Onsager's bound for 28 ions in a round harmonic trap

28 classical point ions move in three dimensions: 20 of kind A (charge q = 2, stiffness s = 1) and 8 of kind B (charge q = 1, stiffness s = 4). A pair at distance r has the energy qq′/r, and the trap gives each particle qsρ²/2, where ρ is its distance from the centre. Enclose the lowest energy E₀.

Bounds are rounded outwards (lower ones down, upper ones up). Percentage gaps come from the printed bounds.

Onsager's idea is to smear each charge over a ball of radius a. By Newton's theorem that can only lower the repulsions, and it adds the self-energy 3q²/(5a). The result is a charged fluid, whose energy is convex in its density, so it can't lie below the fluid's equilibrium.

The fluid. A layer that encloses the charge y balances at ρ³ = y/s, and adds (3/2)(sy²)^(1/3) per unit charge, whose integral is 0.9(sy⁵)^(1/3). Stiffer kinds lie inside, with empty gaps between them.
kind | y | ρ | energy
B | 0 to 8 | 0 to 1.26 | 45.72
A | 8 to 48 | 2 to 3.634 | 541.77
The total is 587.49.

Smearing also raises a particle's trap energy by (3/10)qsa². The two costs are least at a³ = q/s, when the ball has the fluid's density, and then total 0.9q²/a. The table uses the unrounded a.
kind | a | cost each | cost in all
A | 1.2599 | 2.85732 | 57.15
B | 0.63 | 1.42866 | 11.43
Subtracting 68.58 gives E₀ ≥ 518.91.

The best of 300 numerical descents gives 518.91 ≤ E₀ ≤ 521.20. Its particles lie at these ρ:
kind | fluid | crystal | 2a | median distance to the nearest particle of any kind
A | 2.00–3.63 | 20 at 2.83–2.85 | 2.52 | 2.14
B | 0.00–1.26 | 8 at 0.85 | 1.26 | 0.99

Overlapping balls account for 2.7% of the gap (uncertified, from unrounded values): 45 AA pairs within 2.52, the closest at 2.22 (0.8%) and 16 BB pairs within 1.26, the closest at 0.99 (1.9%). The rest is the smeared crystal's energy above the fluid's. Relative to the correlation energy, 66.29, by which the crystal undercuts the 587.49 of the fluid, the gap is 3.5%. Other shapes, each at its best size, do no better:
smearing | lower bound | gap
hollow spheres | 515.49 | 8.6%
Gaussian clouds | 516.58 | 7.0%
balls of one radius, 1.069 | 513.41 | 12%

By the virial theorem the trap holds a third of E₀, so in any ground state its energy is between 172.97 and 173.74.